Young-diagram inequalities for an SU(3) strip with four sites, one triangle and one hexagon per cell

For each n ∈ ℤ, the sites aₙ, bₙ, cₙ and dₙ have three states (colours), P swaps two sites, and

H = Σₙ [4 [P(aₙ, bₙ) + P(bₙ, dₙ) + P(bₙ, bₙ₊₁)] + 3 [P(aₙ, dₙ) + P(cₙ, aₙ₊₁) + P(dₙ, cₙ₊₁)]].

Bound the ground-state energy per cell, e, in exact rationals.

Bounds and percentage ranges are rounded outwards (lower ends down, upper ends up), but values after ≈ are rounded to the nearest. The gap and percentages come from the printed bounds.

Averaged over n, let x = ⟨P(aₙ, bₙ) + P(bₙ, dₙ)⟩/2, y = ⟨P(aₙ, dₙ)⟩, z = ⟨P(bₙ, bₙ₊₁)⟩ and u = ⟨P(cₙ, aₙ₊₁) + P(dₙ, cₙ₊₁)⟩/2, so that e = 8x + 3y + 4z + 6u. A block here is two groups of sites, with one coupling inside each and one between them. The sum P(A) of all swaps in a group equals Σ(column − row) over the boxes of its Young diagram, which has at most three rows and is written by row lengths. The swaps across are P(A; B) = P(A ∪ B) − P(A) − P(B), and α⊗β → γ gives the diagrams of A, B and A ∪ B. A block's lowest level, averaged over its images under the lattice's symmetries, is a linear inequality on the means, and a linear program combines these.

Single bonds give x ≥ −1, y ≥ −1, z ≥ −1 and u ≥ −1, so e ≥ −8 − 3 − 4 − 6 = −21. Such blocks of three gain nothing in x, y, z and u alone.

Blocks of four sites:
- P(c₁, b₂, d₂; a₂) is least for [21]⊗[1] → [211], at −2 − 0 = −2, so x + y + u ≥ −2 (the last optimum had −3).
- P(a₁, d₁, b₂; b₁) is least for [21]⊗[1] → [211], at −2 − 0 = −2, so 2x + z ≥ −2 (was −3).
- P(b₁, a₂, b₃; b₂) is least for [21]⊗[1] → [211], at −2 − 0 = −2, so x + 2z ≥ −2 (was −3).
Then e = 3(x + y + u) + 2(2x + z) + (x + 2z) + 3u ≥ −6 − 4 − 2 − 3 = −15. An optimal point is x = −2/3, y = −1/3, z = −2/3, u = −1.

Blocks of up to five sites:
- 2P(a₁, d₁; b₁) − P(a₁, d₁) is least for [11]⊗[1] → [111], at 2(−3 + 1) − (−1) = −3, tied with [2]⊗[1] → [21], so 4x − y ≥ −3.
- P(b₁, a₂, d₂, b₃; b₂) is least for [22]⊗[1] → [221], at −2 − 0 = −2, tied with [31]⊗[1] → [311], so x + z ≥ −1 (was −4/3).
Then e = (1/5)(4x − y) + (16/5)(x + y + u) + 4(x + z) + (14/5)u ≥ −3/5 − 32/5 − 4 − 14/5 = −69/5 = −13.8. An optimal point is x = −4/5, y = −1/5, z = −1/5, u = −1. Such blocks of six gain nothing in x, y, z and u alone.

Bring in the uncoupled p = ⟨P(dₙ, aₙ₊₂)⟩, which must cancel in the end:
- P(a₁, b₁, c₂, a₃; d₁) is least for [22]⊗[1] → [221], at −2 − 0 = −2, tied with [31]⊗[1] → [311], so x + y + u + p ≥ −2.
- 2P(d₁, a₃; c₂) − P(d₁, a₃) is least for [11]⊗[1] → [111], at 2(−3 + 1) − (−1) = −3, tied with [2]⊗[1] → [21], so 4u − p ≥ −3.
Then e = (1/5)(4x − y) + (5/2)(x + y + u) + (7/10)(x + y + u + p) + 4(x + z) + (7/10)(4u − p) ≥ −3/5 − 5 − 7/5 − 4 − 21/10 = −131/10 = −13.1. An optimal point is x = −17/20, y = −2/5, z = −3/20, u = −3/4, p = 0.

Bring in the uncoupled q = ⟨P(bₙ, cₙ₊₁) + P(cₙ, bₙ₊₁)⟩/2 and r = ⟨P(aₙ, cₙ₊₁) + P(cₙ, dₙ₊₁)⟩/2, which must cancel in the end:
- 3P(a₂, b₂, d₂; c₁, c₃) + 5P(a₂, b₂, d₂) is least for [111]⊗[11] → [221], at 3(−2 + 3 + 1) + 5×(−3) = −9, tied with [111]⊗[2] → [311] and [21]⊗[2] → [221], so 10x + 5y + 6u + 6q + 6r ≥ −9.
- P(b₁, c₁, a₂, d₂, b₃; b₂) is least for [32]⊗[1] → [321], at 0 − 2 = −2, tied with [41]⊗[1] → [411], so 2x + 2z + q ≥ −2.
- 2P(c₁, b₂; a₂) − P(c₁, b₂) is least for [11]⊗[1] → [111], at 2(−3 + 1) − (−1) = −3, tied with [2]⊗[1] → [21], so 2x + 2u − q ≥ −3.
- 2P(c₁, d₂; a₂) − P(c₁, d₂) is least for [11]⊗[1] → [111], at 2(−3 + 1) − (−1) = −3, tied with [2]⊗[1] → [21], so 2y + 2u − r ≥ −3.
Then e = (1/6)(x + y + u + p) + (1/6)(10x + 5y + 6u + 6q + 6r) + (23/6)(x + z) + (1/12)(2x + 2z + q) + (13/12)(2x + 2u − q) + (2y + 2u − r) + (1/6)(4u − p) ≥ −1/3 − 3/2 − 23/6 − 1/6 − 13/4 − 3 − 1/2 = −151/12 ≈ −12.5833. An optimal point is x = −17/24, y = −1/3, z = −7/24, u = −19/24, p = −1/6, q = 0, r = 3/4.

All two-group blocks of up to six among nine consecutive sites (ordered a₁, b₁, c₁, d₁, a₂, …), with 21 unknowns, stay at −151/12. The uncoupled p, q and r were picked with hindsight, by trying subsets of the means in this program's certificate.

From above, take products of antisymmetrized blocks. A swap is −1 inside one, and between blocks its mean is the chance of equal colours. Periods of 1, 2 and 3 cells were searched.
- Single sites, repeated every two cells: give colour 1 to a₁, c₁, b₂, colour 2 to b₁, a₂, c₂ and colour 3 to d₁, d₂. Then x = 0, y = 0, z = 0 and u = 0, so e ≤ 0.
- Pairs, repeated every two cells: antisymmetrize a₁b₁ in colours {1, 2}, d₁c₂ in colours {1, 3} and a₂d₂ in colours {1, 2}; give colour 3 to c₁, b₂. Then x = (−1 + 2×0 + 1/4)/4 = −3/16, y = (1/4 − 1)/2 = −3/8, z = 0 and u = (2×0 + 1/4 − 1)/4 = −3/16, so e ≤ −15/4 = −3.75.
- Up to three sites, repeated every cell: antisymmetrize a₁b₁d₁ in a singlet; give colour 1 to c₁. Then x = −1, y = −1, z = 1/3 and u = 1/3, so e ≤ −23/3 ≈ −7.6667.

Numerically, weighted clusters of 9 sites certify e ≥ −11.858 (2 s for the best cluster tried), and a matrix-product state of bond dimension 32 certifies e ≤ −10.195 (9 s). The gap between the rational bounds −151/12 and −23/3 is 4.92, about 29% of the best upper bound's depth below the infinite-temperature energy of 7. By the numerical bounds, the rational lower bound's own error is 14 to 49% of that gap.

The matrix-product state has x = −0.813, y = −0.667, z = 0.006, u = −0.286, p = 0.380, q = 0.320 and r = 0.585 (uncertified).

With coupling J on the y and u bonds, e = 8x + Jy + 4z + 2Ju. Leaving out the uncoupled pairs, the inequalities above give:

J | optimal x, y, z, u | e ≥
0 to 2/3 | −1, −1, 0, 0 | −8 − J
2/3 to 4 | −4/5, −1/5, −1/5, −1 | −36/5 − (11/5)J
4 to 16 | 0, −1, −1, −1 | −4 − 3J